From DQ towards DQG, one inequality at a time: singlet thioformaldehyde (H₂CS), (4e, 4o)

The model geometry, chosen for the singlet, is planar C2v, with these bond lengths in Å: C–S 1.61; each C–H 1.10. Angle: H1–C–H2 115°. H is the Coulomb Hamiltonian of 4 electrons in the 4 natural orbitals of a ¹A₁ CASSCF/cc-pVDZ solution, with 10 inner orbitals (6 a₁, 1 b₁, 3 b₂) kept full. This finite model is defined by its integrals in double precision, and its lower bounds say nothing about the continuum.

Orbitals (C2v labels; main atomic weights):
1 (a₁): σ(C–S); S 3p 51%, C 2p 34%
2 (b₁): π(C–S); S 3p 57%, C 2p 42%
3 (b₁): π*(C–S); C 2p 56%, S 3p 43%
4 (a₁): σ*(C–S); S 3p 42%, C 2p 25%, C 2s 19%

The determinant Φ with occupations |2200⟩ lies at −436.5269 hartree. E is H's lowest singlet eigenvalue, in millihartree (mEh) from there, and −E will be called the correlation energy. Starting from the DQ lower bound, how much does each short violated inequality of type G buy?

Energy bounds are rounded outwards (lower ones down, upper ones up). The gaps and percentages that follow come from the printed numbers.

⟨H⟩ is linear in the one- and two-electron density matrices (the moments), so its minimum under conditions that every state obeys is a lower bound, here certified in interval arithmetic. The minimizing moments are called the optimum. With annihilators a, occupations n = a†a and their total N, ⟨B†B⟩ ≥ 0 for any linear combination B of monomials aa (D), a†a† (Q) or a†a (G). The moments are spin-invariant, and obey the sum rules ⟨X(N − 4)⟩ = ⟨XS_z⟩ = 0 for X = 1 or a†a.

Full CI (12 ¹A₁ functions) gives a state Ψ with the leading weights |2200⟩ 0.944, |2020⟩ 0.037, |1111⟩ 0.013, |0202⟩ 0.0048, |0022⟩ 0.00063, |0220⟩ 0.00040 and occupations 1.975, 1.912, 0.088, 0.025. Ψ proves E ≤ −57.318 and is numerically exact, so a lower bound's gap to that is its own slack. DQ gives E ≥ −176.0, a gap of 207% of the correlation energy, and DQG gives E ≥ −58.851 (2.7%, in 0.03 s). Each step below finds a few monomials that expose a violation in the last optimum, imposes the condition on all their combinations (a small block of its matrix), and minimizes again. Progress is given as a share of the way from DQ to DQG. Moments are uncertified, and those of the DQ optimum include the occupations 1.860, 1.859, 0.141, 0.140.

Step 1. The optimum violates G on orbitals 1 [σ(C–S)], 2 [π(C–S)], 3 [π*(C–S)] and 4 [σ*(C–S)]. Take B₁ = a†₄↓a₁↓, B₂ = a†₃↑a₂↑ and B₃ = a†₁↑a₄↑.
rounded mean of | Ψ | DQ
B₁†B₁ = n₁↓(1−n₄↓) = n₁↓ − n₁↓n₄↓ | 0.987 | 0.930
B₂†B₂ = n₂↑(1−n₃↑) = n₂↑ − n₂↑n₃↑ | 0.955 | 0.930
B₃†B₃ = (1−n₁↑)n₄↑ = n₄↑ − n₁↑n₄↑ | 0.011 | 0.070
B₁†B₂ = a†₁↓a₄↓a†₃↑a₂↑ = −a†₁↓a†₃↑a₄↓a₂↑ | 0.011 | 0.000
B₁†B₃ = a†₁↓a₄↓a†₁↑a₄↑ = a†₁↑a†₁↓a₄↓a₄↑ | −0.072 | −0.260
B₂†B₃ = a†₂↑a₃↑a†₁↑a₄↑ = −a†₁↑a†₂↑a₄↑a₃↑ | −0.041 | −0.255
For B = B₁ + B₂ + 3B₃, the last column gives ⟨B†B⟩ = 0.930 + 0.930 + 9×0.070 + 2×0.000 − 6×0.260 − 6×0.255 = −0.600, against 1.385 in Ψ. Then E ≥ −149.6, up by 26.4, and 23% of the way.

Step 2. The optimum violates G on orbitals 1 [σ(C–S)], 2 [π(C–S)], 3 [π*(C–S)] and 4 [σ*(C–S)]. Take B₁ = a†₃↓a₂↓, B₂ = a†₂↑a₃↑ and B₃ = a†₁↑a₄↑.
rounded mean of | Ψ | after step 1
B₁†B₁ = n₂↓(1−n₃↓) = n₂↓ − n₂↓n₃↓ | 0.955 | 0.900
B₂†B₂ = (1−n₂↑)n₃↑ = n₃↑ − n₂↑n₃↑ | 0.043 | 0.100
B₃†B₃ = (1−n₁↑)n₄↑ = n₄↑ − n₁↑n₄↑ | 0.011 | 0.056
B₁†B₂ = a†₂↓a₃↓a†₂↑a₃↑ = a†₂↑a†₂↓a₃↓a₃↑ | −0.187 | −0.223
B₁†B₃ = a†₂↓a₃↓a†₁↑a₄↑ = −a†₁↑a†₂↓a₄↑a₃↓ | −0.064 | −0.269
B₂†B₃ = a†₃↑a₂↑a†₁↑a₄↑ = −a†₁↑a†₃↑a₄↑a₂↑ | 0.017 | −0.029
For B = B₁ + B₂ + 2B₃, the last column gives ⟨B†B⟩ = 0.900 + 0.100 + 4×0.056 − 2×0.223 − 4×0.269 − 4×0.029 = −0.414, against 0.480 in Ψ. Then E ≥ −124.9, up by 24.7, and 44% of the way.

Step 3. The optimum violates G on orbitals 1 [σ(C–S)], 2 [π(C–S)], 3 [π*(C–S)] and 4 [σ*(C–S)]. Take B₁ = a†₂↑a₁↑ and B₂ = a†₃↓a₄↓.
rounded mean of | Ψ | after step 2
B₁†B₁ = n₁↑(1−n₂↑) = n₁↑ − n₁↑n₂↑ | 0.042 | 0.019
B₂†B₂ = (1−n₃↓)n₄↓ = n₄↓ − n₃↓n₄↓ | 0.010 | 0.003
B₁†B₂ = a†₁↑a₂↑a†₃↓a₄↓ = a†₁↑a†₃↓a₄↓a₂↑ | −0.006 | −0.059
In the last column the cross term's size exceeds the Cauchy–Schwarz limit √(0.019×0.003) = 0.008. For B = B₁ + B₂, ⟨B†B⟩ = 0.019 + 0.003 − 2×0.059 = −0.096, against 0.040 in Ψ. Then E ≥ −117.3, up by 7.6, and 50% of the way.

Step 4. The optimum violates G on orbitals 3 [π*(C–S)] and 4 [σ*(C–S)]. Take B₁ = a†₄↑a₃↓ and B₂ = a†₃↑a₄↓.
rounded mean of | Ψ | after step 3
B₁†B₁ = n₃↓(1−n₄↑) = n₃↓ − n₃↓n₄↑ | 0.039 | 0.005
B₂†B₂ = (1−n₃↑)n₄↓ = n₄↓ − n₃↑n₄↓ | 0.007 | 0.002
B₁†B₂ = a†₃↓a₄↑a†₃↑a₄↓ = −a†₃↑a†₃↓a₄↓a₄↑ | −0.005 | −0.025
In the last column the cross term's size exceeds the Cauchy–Schwarz limit √(0.005×0.002) = 0.003. For B = B₁ + B₂, ⟨B†B⟩ = 0.005 + 0.002 − 2×0.025 = −0.043, against 0.036 in Ψ. Then E ≥ −115.9, up by 1.4, and 51% of the way.

Step 5. The optimum violates G on orbitals 1 [σ(C–S)], 2 [π(C–S)], 3 [π*(C–S)] and 4 [σ*(C–S)]. Take B₁ = a†₄↑a₂↓ and B₂ = a†₁↑a₃↓.
rounded mean of | Ψ | after step 4
B₁†B₁ = n₂↓(1−n₄↑) = n₂↓ − n₂↓n₄↑ | 0.949 | 0.923
B₂†B₂ = (1−n₁↑)n₃↓ = n₃↓ − n₁↑n₃↓ | 0.005 | 0.022
B₁†B₂ = a†₂↓a₄↑a†₁↑a₃↓ = a†₁↑a†₂↓a₄↑a₃↓ | 0.064 | 0.194
In the last column the cross term's size exceeds the Cauchy–Schwarz limit √(0.923×0.022) = 0.142. For B = B₁ − 4B₂, ⟨B†B⟩ = 0.923 + 16×0.022 − 8×0.194 = −0.277, against 0.517 in Ψ. Then E ≥ −113.3, up by 2.6, and 54% of the way.

Step 6. The optimum violates G on orbitals 1 [σ(C–S)], 2 [π(C–S)], 3 [π*(C–S)] and 4 [σ*(C–S)]. Take B₁ = a†₃↑a₂↑, B₂ = a†₃↓a₂↓ and B₃ = a†₁↑a₄↑.
rounded mean of | Ψ | after step 5
B₁†B₁ = n₂↑(1−n₃↑) = n₂↑ − n₂↑n₃↑ | 0.955 | 0.950
B₂†B₂ = n₂↓(1−n₃↓) = n₂↓ − n₂↓n₃↓ | 0.955 | 0.950
B₃†B₃ = (1−n₁↑)n₄↑ = n₄↑ − n₁↑n₄↑ | 0.011 | 0.046
B₁†B₂ = a†₂↑a₃↑a†₃↓a₂↓ = −a†₂↑a†₃↓a₃↑a₂↓ | 0.005 | 0.001
B₁†B₃ = a†₂↑a₃↑a†₁↑a₄↑ = −a†₁↑a†₂↑a₄↑a₃↑ | −0.041 | −0.163
B₂†B₃ = a†₂↓a₃↓a†₁↑a₄↑ = −a†₁↑a†₂↓a₄↑a₃↓ | −0.064 | −0.179
For B = B₁ + B₂ + 5B₃, the last column gives ⟨B†B⟩ = 0.950 + 0.950 + 25×0.046 + 2×0.001 − 10×0.163 − 10×0.179 = −0.368, against 1.145 in Ψ. Then E ≥ −110.0, up by 3.3, and 56% of the way.

Step 7. The optimum violates G on orbitals 1 [σ(C–S)], 2 [π(C–S)], 3 [π*(C–S)] and 4 [σ*(C–S)]. Take B₁ = a†₃↑a₂↑, B₂ = a†₂↓a₃↓ and B₃ = a†₁↑a₄↑.
rounded mean of | Ψ | after step 6
B₁†B₁ = n₂↑(1−n₃↑) = n₂↑ − n₂↑n₃↑ | 0.955 | 0.945
B₂†B₂ = (1−n₂↓)n₃↓ = n₃↓ − n₂↓n₃↓ | 0.043 | 0.055
B₃†B₃ = (1−n₁↑)n₄↑ = n₄↑ − n₁↑n₄↑ | 0.011 | 0.045
B₁†B₂ = a†₂↑a₃↑a†₂↓a₃↓ = a†₂↑a†₂↓a₃↓a₃↑ | −0.187 | −0.192
B₁†B₃ = a†₂↑a₃↑a†₁↑a₄↑ = −a†₁↑a†₂↑a₄↑a₃↑ | −0.041 | −0.134
B₂†B₃ = a†₃↓a₂↓a†₁↑a₄↑ = −a†₁↑a†₃↓a₄↑a₂↓ | 0.011 | −0.006
For B = B₁ + 3B₂ + 3B₃, the last column gives ⟨B†B⟩ = 0.945 + 9×0.055 + 9×0.045 − 6×0.192 − 6×0.134 − 18×0.006 = −0.219, against 0.271 in Ψ. Then E ≥ −108.7, up by 1.3, and 57% of the way.

Step 8. The optimum violates G on orbitals 1 [σ(C–S)], 2 [π(C–S)], 3 [π*(C–S)] and 4 [σ*(C–S)]. Take B₁ = a†₄↓a₁↓, B₂ = a†₃↓a₂↓ and B₃ = a†₁↑a₄↑.
rounded mean of | Ψ | after step 7
B₁†B₁ = n₁↓(1−n₄↓) = n₁↓ − n₁↓n₄↓ | 0.987 | 0.954
B₂†B₂ = n₂↓(1−n₃↓) = n₂↓ − n₂↓n₃↓ | 0.955 | 0.950
B₃†B₃ = (1−n₁↑)n₄↑ = n₄↑ − n₁↑n₄↑ | 0.011 | 0.046
B₁†B₂ = a†₁↓a₄↓a†₃↓a₂↓ = −a†₁↓a†₃↓a₄↓a₂↓ | 0.017 | 0.016
B₁†B₃ = a†₁↓a₄↓a†₁↑a₄↑ = a†₁↑a†₁↓a₄↓a₄↑ | −0.072 | −0.171
B₂†B₃ = a†₂↓a₃↓a†₁↑a₄↑ = −a†₁↑a†₂↓a₄↑a₃↓ | −0.064 | −0.170
For B = B₁ + B₂ + 5B₃, the last column gives ⟨B†B⟩ = 0.954 + 0.950 + 25×0.046 + 2×0.016 − 10×0.171 − 10×0.170 = −0.324, against 0.891 in Ψ. Then E ≥ −101.2, up by 7.5, and 64% of the way.

Step 9. The optimum violates G on orbital 4 [σ*(C–S)]. For B = a†₄↑a₄↓, B†B = (1−n₄↑)n₄↓ = n₄↓ − n₄↑n₄↓ has the mean 0.006 in Ψ, but −0.005 in that optimum. Then E ≥ −101.1, up by 0.1, and 64% of the way.

Step 10. The optimum violates G on orbitals 1 [σ(C–S)] and 2 [π(C–S)]. Take B₁ = a†₁↑a₂↓ and B₂ = a†₂↑a₁↓.
rounded mean of | Ψ | after step 9
B₁†B₁ = (1−n₁↑)n₂↓ = n₂↓ − n₁↑n₂↓ | 0.007 | 0.013
B₂†B₂ = n₁↓(1−n₂↑) = n₁↓ − n₁↓n₂↑ | 0.039 | 0.007
B₁†B₂ = a†₂↓a₁↑a†₂↑a₁↓ = −a†₂↑a†₂↓a₁↓a₁↑ | −0.005 | −0.016
In the last column the cross term's size exceeds the Cauchy–Schwarz limit √(0.013×0.007) = 0.010. For B = B₁ + B₂, ⟨B†B⟩ = 0.013 + 0.007 − 2×0.016 = −0.012, against 0.036 in Ψ. Then E ≥ −101.0, up by 0.1, and 64% of the way.

Some later steps, taken in the same way:
step | type | the block's lowest eigenvalue | E ≥ | of the way | gap over −E
15 | G | −0.0012 | −100.4 | 65% | 75%
20 | G | −0.00020 | −100.4 | 65% | 75%
22 | G | −0.000060 | −100.4 | 65% | 75%

At step 10, withdrawing the block of step 1, 2, 3, 4, 5, 6, 7, 8, 9 or 10 would cost under 0.1, 1.0, under 0.1, under 0.1, under 0.1, 6.1, 8.4, 7.7, 0.2 or 0.1 mEh. After step 22 the search finds nothing more to add. After step 22, the whole matrix still has an eigenvalue of −0.13 in G.